Counting the levels of the soft-core Coulomb potential

In the continuum in three dimensions, H = −½∇² + V(r) in atomic units, with V(r) = −1/√(r² + 4). For E = −0.01, −0.02 and −0.04, limit the number N(ℓ) of levels below E with angular momentum ℓ, and the total Σ(2ℓ + 1)N(ℓ).

Limits and their constants are rounded outwards to the digits shown (lower ones down, upper ones up), before being turned into whole counts. The tables' limits and the percentages come from the printed numbers.

In t = ln r, N(ℓ) counts the levels of −d²/dt² − q below −λ², where λ = ℓ + ½ and q = r²(E − V)/0.5. At E = −0.01, q = 2r²/√(4 + r²) − 0.02r², which peaks at r ≈ 50 and vanishes at 100. As q ≤ 49.93 ≤ 7.5², only ℓ ≤ 6 can count (Hardy). Each nodal interval needs its own share of ∫q₊^p dt, where q₊ = max(q, 0) (Bargmann for p = 1, otherwise Glaser–Martin–Grosse–Thirring):
∫q₊ dt ≈ 96.040, times 1/2, gives N ≤ 48.03/λ
∫q₊² dt ≈ 3286.3, times 3/16, gives N ≤ 616.2/λ³
∫q₊⁴ dt ≈ 5651900, times 945/8192, gives N ≤ 652000/λ⁷
∫√q₊ dt ≈ 19.801, times 2/π, gives N ≤ 12.61, as V is monotonic (Calogero–Cohn)
Solvable wells in t, with y ∝ r^b, give both limits. Morse's c + A(2y − y²) has ⌈(√A − √(λ² − c))/|b| − ½⌉ levels. A negative count means none. Interval arithmetic proves:
(a) Aimed at ℓ = 0, y = r/50 allows q ≥ −1.27 + 51(2y − y²), so N ≥ ⌈6.641 − √(λ² + 1.27)⌉.
(b) Aimed at ℓ = 0, y = r/50 allows q ≤ 50(2y − y²), so N ≤ ⌈6.572 − λ⌉.
The table has the three integral limits that depend on λ, which are to be rounded down, and the lettered ones, which are to be rounded up. Then come the range that all the limits prove, Calogero and Cohn's included, and the true N from a validated node count.
ℓ | p=1 | p=2 | p=4 | (a) | (b) | proved | N
0 | 96.1 | 4930 | 83500000 | 5.40 | 6.08 | 6–7 | 6
1 | 32.1 | 183 | 38200 | 4.76 | 5.08 | 5–6 | 5
2 | 19.3 | 39.5 | 1070 | 3.89 | 4.08 | 4–5 | 4
3 | 13.8 | 14.4 | 102 | 2.96 | 3.08 | 3–4 | 4
4 | 10.7 | 6.77 | 17.5 | 2.002 | 2.08 | 3 | 3
5 | 8.74 | 3.71 | 4.29 | 1.02 | 1.08 | 2 | 2
6 | 7.39 | 2.25 | 1.34 | 0.04 | 0.08 | 1 | 1
The total, 131, is bracketed by 6 + 15 + 20 + 21 + 27 + 22 + 13 = 124 and 7 + 18 + 25 + 28 + 27 + 22 + 13 = 140. For ℓ ≤ 6, Bargmann alone allows 647, and all the integrals 292. Numerically, as λ rises from ½, N drops at λ ≈ 1.29, 2.47, 3.53, 4.55, 5.56 and 6.56. These have Σλ ≈ 23.96 and Σλ³ ≈ 609.6, which are 50% and 99% of their Lieb–Thirring limits, 48.03 and 616.2.

At E = −0.02, q = 2r²/√(4 + r²) − 0.04r², which peaks at r ≈ 25 and vanishes at 50.0. As q ≤ 24.85 ≤ 5.5², only ℓ ≤ 4 can count. The integrals are about 46.080, 796.98, 342330 and 13.277, so N ≤ 23.05/λ, 149.5/λ³, 39490/λ⁷ and 8.46.
(a) Aimed at ℓ = 0, y = r/25 allows q ≥ −1.34 + 26(2y − y²), so N ≥ ⌈4.599 − √(λ² + 1.34)⌉.
(b) Aimed at ℓ = 0, y = r/25 allows q ≤ 25(2y − y²), so N ≤ ⌈4.500 − λ⌉.
ℓ | p=1 | p=2 | p=4 | (a) | (b) | proved | N
0 | 46.1 | 1200 | 5060000 | 3.33 | 4.00 | 4 | 4
1 | 15.4 | 44.3 | 2320 | 2.70 | 3.00 | 3 | 3
2 | 9.22 | 9.57 | 64.8 | 1.84 | 2.00 | 2 | 2
3 | 6.59 | 3.49 | 6.14 | 0.91 | 1.00 | 1 | 1
4 | 5.13 | 1.65 | 1.06 | −0.05 | 0.00 | 0 | 0
The total is exactly 4 + 9 + 10 + 7 = 30.

At E = −0.04, q = 2r²/√(4 + r²) − 0.08r², which peaks at r ≈ 13 and vanishes at 24.9. As q ≤ 12.19 ≤ 3.5², only ℓ ≤ 2 can count. The integrals are about 21.160, 182.241, 19081 and 8.6421, so N ≤ 10.59/λ, 34.18/λ³, 2202/λ⁷ and 5.51.
(a) Aimed at ℓ = 0, y = r/12 allows q ≥ −1.47 + 13(2y − y²), so N ≥ ⌈3.105 − √(λ² + 1.47)⌉.
(b) Aimed at ℓ = 0, y = r/13 allows q ≤ 13(2y − y²), so N ≤ ⌈3.106 − λ⌉.
ℓ | p=1 | p=2 | p=4 | (a) | (b) | proved | N
0 | 21.2 | 274 | 282000 | 1.79 | 2.61 | 2–3 | 2
1 | 7.06 | 10.2 | 129 | 1.17 | 1.61 | 2 | 2
2 | 4.24 | 2.19 | 3.61 | 0.32 | 0.61 | 1 | 1
The total, 13, is bracketed by 2 + 6 + 5 = 13 and 3 + 6 + 5 = 14.

Where the rounded working above lands on a short decimal, the bound is taken one unit further out, to allow for the digits not shown.